Choosing operators to bound an observable: 4 electrons in 5 orbitals of carbonyl ylide with its C1–O and O–C3 bonds stretched to 2.55 Å

Carbonyl ylide (C₂H₄O, SMILES C=[O+][CH2-], with its heavy atoms numbered from the left), with its C1–O and O–C3 bonds stretched from 1.29 to 2.55 Å. We keep 4 electrons in 5 atom-centred combinations of RHF/def2-SVP orbitals, and freeze the other 20. They are 1 = sp(C1), 2 = py(O), 3 = sp(C3), 4 = px(C1), 5 = px(C3).

Let a_p and b_p remove an up and a down electron from orbital p, and E_pq = a_p†a_q + b_p†b_q. Then H = Σ h_pq E_pq + ½ Σ (pq|rs) (E_pq E_rs − δ_qr E_ps) is defined by these rounded integrals, with h_pq = h_qp and (pq|rs) = (qp|rs) = (rs|pq). Any others are set to zero. That can drop small repulsion integrals, apart from their mean field, which we add to h. With that and the rounding, this H is only a model of the active space. Energies are in millihartree.
h11 = −1140, h22 = −1006, h33 = −1140, h44 = −1052, h55 = −1052, h12 = 52, h13 = 6, h23 = −52, h45 = −19
(11|11) = 571, (11|22) = 280, (11|33) = 151, (11|44) = 495, (11|55) = 131, (22|22) = 732, (22|33) = 280, (22|44) = 211, (22|55) = 211, (33|33) = 571, (33|44) = 131, (33|55) = 495, (44|44) = 551, (44|55) = 119, (55|55) = 551
(12|12) = 7, (13|13) = 3, (14|14) = 32, (23|23) = 7, (35|35) = 32
(11|12) = 18, (11|13) = 2, (11|23) = 2, (11|45) = 11, (22|12) = 25, (22|13) = 29, (22|23) = −25, (22|45) = 6, (33|12) = −2, (33|13) = 2, (33|23) = −18, (33|45) = 11, (44|12) = 14, (44|13) = −2, (44|23) = 3, (44|45) = 11, (55|12) = −3, (55|13) = −2, (55|23) = −14, (55|45) = 11
(12|13) = 2, (13|23) = −2

E₀ is the lowest energy of this finite-basis H for 4 electrons with total spin 0. ⟨H⟩ is linear in the moments γ_pq = ⟨E_pq⟩ and Γ(pq|rs) = ⟨E_pq E_rs⟩ − δ_qr γ_ps, the spin-free one- and two-electron reduced density matrices (RDMs). As H is real, we can take the state to be real, with γ_pq = γ_qp and Γ(pq|rs) = Γ(rs|pq) = Γ(qp|sr). Minimizing ⟨H⟩ over all values of the moments that meet a chosen set of necessary conditions is a semidefinite program, and gives a lower bound (the variational 2-RDM method, or bootstrap).

Our operators are the excitations E_pq, the triplet excitations M_pq = √6 b_p†a_q, the singlet pairs S_pq = b_q a_p + b_p a_q, the triplet pairs T_pq = √6 a_q a_p, the hole pairs S† and T†, and c_p = √2 a_p and c†. The square roots only clear fractions. Averaging a state over all directions of its spin leaves γ and Γ unchanged, so we always do so, for trial states too. Then γ and Γ determine the averages of our operators' products. Normal ordering gives
⟨E_pq†E_rs⟩ = δ_pr γ_qs + Γ(qp|rs)
⟨S_pq†S_rs⟩ = Γ(pr|qs) + Γ(ps|qr)

The N-representability conditions that we impose are:
- Sum rules, two for the number of electrons and one for the total spin: Σ γ_pp = 4, Σ_r Γ(pq|rr) = 3γ_pq and Σ_r Γ(pr|rq) = 0.
- Box bounds: 0 ≤ γ_pp ≤ 2, 0 ≤ Γ(pp|qq) ≤ 4, and any other γ is within ±1 and Γ within ±2.
- ⟨A†A⟩ ≥ 0 for each single operator A above.
- The square O†O has ⟨O†O⟩ ≥ 0 for every real combination O of the operators in a chosen basis, so that their moment matrix ⟨A†B⟩ is positive semidefinite. It has a block for each type of operator, and the constant 1 counts as type E. Complete blocks give the P (S, T), Q (S†, T†) and G (E, M) conditions.

This H is small enough to diagonalize, so we do that first. To make a trial state, we take the main kets of the exact lowest state, and optimize and round their amplitudes. This trial state, which we don't normalize, gives an upper bound. In its kets, pq creates the singlet pair a_p†b_q† + a_q†b_p†, and pp creates a_p†b_p†.
ψ = 10|13 45⟩ + 7|12 45⟩ − 7|23 45⟩ + 4|14 35⟩ − 3|22 45⟩ − 2|11 45⟩ + 2|14 25⟩ − 2|24 35⟩ − 2|33 45⟩
Its energy is U ≈ −3005.763. The orbitals hold 0.73, 0.54, 0.73, 1.00 and 1.00 electrons. By the gap we mean U minus the lower bound, and by a gain or loss a rise or fall of the lower bound. We also solve with complete blocks beforehand, and use that bound and E₀ to judge our progress and decide when to stop.

We want to bound X = γ12 in the lowest state with this number and spin. It is the bond order between orbitals 1 and 2, and is −0.52 in ψ. That lowest state has ⟨H⟩ ≤ U, so we add that to the conditions, and find the least and the greatest X that they allow. We start from 15 operators, and add 9 by a greedy search for the energy's bound. That gives this basis:
Complete blocks: S†
Block E: 1, E11, E12, E13, E21, E22, E23, E33, E44

We first find the interval that complete blocks allow, so that we can stop if ours gets nearly as narrow. At each step we look for single operators or groups of up to three that would rule out the solution at either end, and shortlist them by cheap estimates that use ψ. We try each candidate by solving for both ends again, and keep the one that narrows the interval most per operator. Those that we show or work through are picked afterwards: the winner, the best for each end and for the energy, and a sample that favours the better ones. We give each with the lowest eigenvalue that its block would have at each end's solution, and with what it would gain for the energy's own lower bound. The ends are rounded outwards, and their rises and falls follow from the rounded ends. Choices are made before rounding, and ties or very near ties are broken arbitrarily. Gains, losses and computed bounds follow from the rounded gaps, so a very small gain or loss shows as zero. Moments, matrix entries, weights and other diagnostics are each rounded from unrounded values, so they can disagree in the last digits, or show as zero when small. Numbers are computed in floating point unless they are called proved. Proved bounds are also rounded outwards, and the proof rounds U up. By the minimizer we mean the optimal moments, taken near their analytic centre if they aren't unique.

Step 1. Now −1.00 ≤ X ≤ 0.69, and the gap is 174.9. We try 10 candidates, and show 8.
The solution with the greatest X has Γ(23|33) = 0.86 (0.07 in ψ; coefficient −36 in ⟨H⟩, counting every term with this moment), γ23 = 0.80 (0.52 in ψ; coefficient −104 in ⟨H⟩), γ22 = 0.68, γ33 = 0.85, Γ(23|32) = 0.52 and Γ(33|33) = 0.00. For O = E33 − 0.9 E32,
⟨O†O⟩ = [γ33 + Γ(33|33)] + 0.81[γ22 + Γ(23|32)] − 1.8[γ23 + Γ(23|33)] = 0.85 + 0.97 − 2.99 = −1.17, against 0.29 in ψ.
add | eigenvalue at the least X | at the greatest | rise of the least X | fall of the greatest | gain for the energy
E24, E25 | −2.7 | −2.7 | 0.01 | 0.06 | 24.2
E31 | −0.38 | −0.67 | 0.01 | 0.06 | 4.5
E32 | −0.58 | −1.1 | 0.02 | 0.19 | 40.3
E41, E42 | −0.38 | −0.70 | 0.03 | 0.03 | 2.4
E54 | −2.4 | −2.1 | 0.01 | 0.05 | 25.2
M31, M32 | 0.067 | −0.90 | 0.00 | 0.03 | 0.1
S14, S24 | −0.53 | −0.74 | 0.04 | 0.04 | 3.4
T24†, T25† | −4.5 | −4.0 | 0.01 | 0.04 | 19.4
We keep E32, which moves an electron from py(O) to sp(C3).

Step 2. Now −0.979 ≤ X ≤ 0.494, and the gap is 134.6. We try 9 candidates, and show 6.
The solution with the greatest X has Γ(11|45) = −1.83 (0.00 in ψ; coefficient 22 in ⟨H⟩), Γ(22|45) = 1.58 (0.00 in ψ; coefficient 12 in ⟨H⟩), γ11 = 0.76, γ22 = 0.68, γ55 = 0.83, Γ(11|11) = 0.04, Γ(11|22) = 0.43, Γ(22|22) = 0 and Γ(45|54) = 0.81. For O = E11 + E45 − 0.9 E22,
⟨O†O⟩ = [γ11 + Γ(11|11)] + [γ55 + Γ(45|54)] + 0.81[γ22 + Γ(22|22)] + 2Γ(11|45) − 1.8Γ(11|22) − 1.8Γ(22|45) = 0.80 + 1.64 + 0.55 − 3.66 − 0.77 − 2.84 = −4.28, against 2.6 in ψ.
add | at the least | at the greatest | rise | fall | energy
E24, E25 | −2.6 | −2.6 | 0.021 | 0.092 | 24.0
E31 | −0.51 | −0.44 | 0.009 | 0.054 | 18.4
E45 | −2.5 | −2.4 | 0.022 | 0.094 | 24.0
E54 | −2.4 | −2.2 | 0.022 | 0.091 | 25.7
T13, T23 | 0.084 | −1.1 | 0.000 | 0.025 | 0.0
T24†, T25† | −4.6 | −4.1 | 0.018 | 0.079 | 21.4
We keep E45, which moves an electron from px(C3) to px(C1).

Step 3. Now −0.957 ≤ X ≤ 0.400, and the gap is 110.6. We try 9 candidates, and show 5.
The solution with the greatest X has Γ(13|22) = −0.61 (−0.20 in ψ; coefficient 58 in ⟨H⟩) and Γ(13|23) = 0.20 (−0.07 in ψ; coefficient −4 in ⟨H⟩). For A = E22, B = E31 and C = E23,
⟨A†A⟩ = γ22 + Γ(22|22) = 0.70
⟨A†B⟩ = Γ(13|22) = −0.61, ⟨B†B⟩ = γ11 + Γ(13|31) = 0.73
⟨A†C⟩ = γ23 + Γ(22|23) = 0.75, ⟨B†C⟩ = Γ(13|23) = 0.20, ⟨C†C⟩ = γ33 + Γ(23|32) = 1.38
So O = A + 0.8B − 0.6C has ⟨O†O⟩ = −0.40, against 0.59 in ψ.
add | at the least | at the greatest | rise | fall | energy
E31 | −0.53 | −0.41 | 0.015 | 0.069 | 16.9
S14, S24 | −0.56 | −0.56 | 0.040 | 0.006 | 2.6
S33, S55 | −1.1 | −0.51 | 0.016 | 0.029 | 8.0
T12, T23 | −0.13 | −1.0 | 0.002 | 0.100 | 0.4
T15, T24, T35 | −0.92 | −1.9 | 0.002 | 0.007 | 0.0
We keep E31, which moves an electron from sp(C1) to sp(C3).

Step 4. Now −0.942 ≤ X ≤ 0.331, and the gap is 93.7. We try 9 candidates, and show 7.
The solution with the greatest X has Γ(33|45) = −0.73 (0.00 in ψ; coefficient 22 in ⟨H⟩) and Γ(23|33) = 0.34 (0.07 in ψ; coefficient −36 in ⟨H⟩). For A = E33, B = E32 and C = E54,
⟨A†A⟩ = γ33 + Γ(33|33) = 1.00
⟨A†B⟩ = γ23 + Γ(23|33) = 0.96, ⟨B†B⟩ = γ22 + Γ(23|32) = 1.18
⟨A†C⟩ = Γ(33|45) = −0.73, ⟨B†C⟩ = Γ(23|54) = 0.21, ⟨C†C⟩ = γ44 + Γ(45|54) = 1.59
So O = A − 0.8B + 0.5C has ⟨O†O⟩ = −0.28, against 0.73 in ψ.
add | at the least | at the greatest | rise | fall | energy
E14, E41, E42 | −1.0 | −0.43 | 0.050 | 0.021 | 8.1
E41, E42 | −0.48 | −0.14 | 0.033 | 0.000 | 3.1
E54 | −0.53 | −0.54 | 0.021 | 0.068 | 8.6
S11, S44 | −0.64 | −0.83 | 0.020 | 0.065 | 10.7
S14, S24 | −0.56 | −0.29 | 0.043 | 0.003 | 4.4
T12, T23 | −0.069 | −0.54 | 0.002 | 0.046 | 0.9
T13, T23 | −0.14 | −0.87 | 0.002 | 0.052 | 0.4
We keep E54, which moves an electron from px(C1) to px(C3).

Step 5. Now −0.921 ≤ X ≤ 0.263, and the gap is 85.1. We try 19 candidates, and show 5.
The solution with the least X has Γ(14|42) = −0.03 (0.42 in ψ; coefficient 0 in ⟨H⟩), Γ(11|44) = 0.55, Γ(12|44) = −0.58, Γ(14|41) = −0.55, Γ(22|44) = 0.50 and Γ(24|42) = −0.45. For O = S14 + S24,
⟨O†O⟩ = [Γ(11|44) + Γ(14|41)] + [Γ(22|44) + Γ(24|42)] + 2[Γ(12|44) + Γ(14|42)] = 0.00 + 0.05 − 1.22 = −1.17, against 0.15 in ψ.
add | at the least | at the greatest | rise | fall | energy
E14, E41, E42 | −1.0 | −0.30 | 0.057 | 0.018 | 6.2
S11, S44 | −0.63 | −0.80 | 0.023 | 0.068 | 9.5
S14, S24 | −0.58 | −0.20 | 0.046 | 0.000 | 3.0
S33, S55 | −1.1 | −0.63 | 0.030 | 0.058 | 9.5
T13, T23 | −0.055 | −0.75 | 0.001 | 0.048 | 0.3
We keep S11 and S44.

Step 6. Now −0.898 ≤ X ≤ 0.195, and the gap is 75.6. We try 15 candidates, and show 6.
The solution with the greatest X has Γ(24|24) = −0.15 (0.00 in ψ; coefficient 0 in ⟨H⟩), Γ(22|22) = 0 and Γ(44|44) = 0. For O = S22 + S44,
⟨O†O⟩ = 2Γ(22|22) + 2Γ(44|44) + 4Γ(24|24) = 0.00 + 0.00 − 0.60 = −0.60, against 0.11 in ψ.
add | at the least | at the greatest | rise | fall | energy
T13, T23 | −0.034 | −0.81 | 0.001 | 0.046 | 0.5
E41, E42 | −0.59 | 0 | 0.047 | 0.000 | 1.4
M51, M52 | −0.53 | 0.44 | 0.010 | 0.000 | 1.7
S22 | −0.032 | −0.42 | 0.000 | 0.010 | 2.3
S33 | −1.0 | −0.63 | 0.001 | 0.007 | 0.6
S45 | −0.36 | −0.50 | 0.002 | 0.000 | 1.2
We keep T13 and T23.

Step 7. Now −0.897 ≤ X ≤ 0.149, and the gap is 75.1. We try 16 candidates, and show 7.
The solution with the greatest X has Γ(35|35) = −0.41 (0.00 in ψ; coefficient 32 in ⟨H⟩), Γ(33|33) = 0.12 and Γ(55|55) = 0. For O = S55 + 0.9 S33,
⟨O†O⟩ = 2Γ(55|55) + 1.62Γ(33|33) + 3.6Γ(35|35) = 0.00 + 0.19 − 1.48 = −1.29, against 0.04 in ψ.
add | at the least | at the greatest | rise | fall | energy
E41, E42 | −0.59 | 0 | 0.046 | 0.000 | 1.1
S23 | −0.13 | −0.18 | 0.000 | 0.002 | 0.5
S23, S33, S55 | −1.3 | −1.1 | 0.037 | 0.079 | 13.5
S33, S45, S55 | −1.3 | −0.78 | 0.039 | 0.076 | 12.7
S33, S55 | −1.2 | −0.71 | 0.037 | 0.071 | 11.1
S55 | −1.0 | −0.44 | 0.000 | 0.001 | 0.3
T15, T25 | −0.53 | 0 | 0.038 | 0.000 | 0.9
We keep S33 and S55.

Step 8. Now −0.860 ≤ X ≤ 0.078, and the gap is 64.0. We try 14 candidates, and show 9.
The solution with the greatest X has Γ(12|21) = −0.39 (0.20 in ψ; coefficient 7 in ⟨H⟩), Γ(22|22) = 0 (0.06 in ψ), Γ(11|22) = 0.40, Γ(12|22) = −0.060, Γ(12|23) = 0.00, Γ(13|22) = −0.27, Γ(22|23) = 0.17, Γ(22|33) = 0.51 and Γ(23|32) = 0.50. For O = S22 + 0.6 S12 − 0.1 S23,
⟨O†O⟩ = 2Γ(22|22) + 0.36[Γ(11|22) + Γ(12|21)] + 0.01[Γ(22|33) + Γ(23|32)] + 2.4Γ(12|22) − 0.4Γ(22|23) − 0.12[Γ(12|23) + Γ(13|22)] = 0.000 + 0.004 + 0.010 − 0.144 − 0.068 + 0.032 = −0.166, against 0.018 in ψ.
add | at the least | at the greatest | rise | fall | energy
M12, M13, M32 | 0.32 | −0.50 | 0.000 | 0.013 | 0.1
S12, S22, S23 | −0.35 | −0.61 | 0.030 | 0.078 | 25.9
S12, S23 | −0.24 | −0.48 | 0.000 | 0.021 | 3.7
S14, S24 | −0.69 | −0.0020 | 0.060 | 0.000 | 3.0
S22 | −0.046 | −0.25 | 0.000 | 0.009 | 6.2
S22, S23 | −0.16 | −0.51 | 0.001 | 0.035 | 16.3
S23 | −0.062 | −0.19 | 0.000 | 0.008 | 2.4
T12 | −0.037 | −0.40 | 0.002 | 0.009 | 1.3
T15, T25 | −0.60 | 0 | 0.046 | 0.000 | 1.3
We keep S12, S22 and S23.

Step 9. Now −0.830 ≤ X ≤ 0.000, and the gap is 38.1. We try 11 candidates, and show 8.
The solution with the greatest X has Γ(15|35) = −0.34 (0.00 in ψ; coefficient 0 in ⟨H⟩), Γ(11|33) = 0.62, Γ(13|31) = 0.55 and Γ(55|55) = 0.01. For O = S55 + 0.5 S13,
⟨O†O⟩ = 2Γ(55|55) + 0.25[Γ(11|33) + Γ(13|31)] + 2Γ(15|35) = 0.02 + 0.29 − 0.68 = −0.37, against 0.20 in ψ.
add | at the least | at the greatest | rise | fall | energy
E41, E42 | −0.69 | 0 | 0.056 | 0.000 | 0.0
E51, E52, E53 | −0.33 | −0.43 | 0.001 | 0.000 | 0.0
E52, E53 | −0.31 | −0.37 | 0.001 | 0.000 | 0.0
M11, M12, M44 | −0.57 | 1.5 | 0.035 | 0.000 | 0.0
S13 | −0.35 | −0.44 | 0.009 | 0.010 | 3.6
S14, S24 | −0.77 | −0.000069 | 0.070 | 0.000 | 0.7
T12 | −0.10 | −0.72 | 0.011 | 0.044 | 2.9
T15, T25 | −0.64 | 0 | 0.038 | 0.000 | 0.0
We keep T12, which takes a triplet pair from sp(C1) and py(O).

Step 10. Now −0.819 ≤ X ≤ −0.044, and the gap is 35.2. We try 10 candidates, and show 7.
The solution with the greatest X has Γ(45|55) = −0.31 (0.00 in ψ; coefficient 22 in ⟨H⟩), Γ(44|55) = 0.52, Γ(45|54) = 0.52 and Γ(55|55) = 0.01. For O = S55 + 0.5 S45,
⟨O†O⟩ = 2Γ(55|55) + 0.25[Γ(44|55) + Γ(45|54)] + 2Γ(45|55) = 0.02 + 0.26 − 0.62 = −0.34, against 0.44 in ψ.
add | at the least | at the greatest | rise | fall | energy
E15, E52, E53 | −0.13 | −0.39 | 0.000 | 0.002 | 0.0
E41, E42 | −0.63 | 0 | 0.051 | 0.000 | 0.0
M11, M12, M44 | −0.50 | 1.4 | 0.030 | 0.000 | 0.0
M42, M43 | −0.17 | −0.47 | 0.000 | 0.001 | 0.0
S13 | −0.42 | −0.61 | 0.004 | 0.011 | 1.1
S14, S24 | −0.72 | −0.0034 | 0.066 | 0.000 | 0.2
S45 | −0.31 | −0.33 | 0.003 | 0.006 | 0.7
We keep S14 and S24.

We have added 16 operators. We stop here to keep the program small. A greedy search for the energy's bound, in which we allow larger groups, would have added E31, E32, E45, E54, S11, S12, S13, S22, S23, S33, S44, S45 and S55 instead. It takes two more steps, which we undo because they gain less per operator than this search's threshold for a last step, about 1.4% of the gap. For X the threshold was 0.4% of the interval's width, so the comparison isn't on equal terms.
basis | least X | greatest X | energy's gap
chosen for X | −0.76 | −0.04 | 35.0
chosen for the energy | −0.82 | 0.00 | 34.9
complete | −0.73 | −0.10 | 26.47

For a proof, we bound H + fX from below with our basis, where 1/|f| is about the multiplier of the energy condition at each end. The certificates, rounded to rational numbers and verified in exact arithmetic, prove that in every state with this number and spin:
⟨H⟩ + 280X ≥ −3216.6, so ⟨H⟩ ≤ −3005.7 gives X ≥ −0.76.
⟨H⟩ − 130X ≥ −3000.0, so ⟨H⟩ ≤ −3005.7 gives X ≤ −0.04.
So we have proved −0.76 ≤ X ≤ −0.04 in the lowest state of this H with this number and spin. The exact state from our earlier diagonalization has X ≈ −0.52.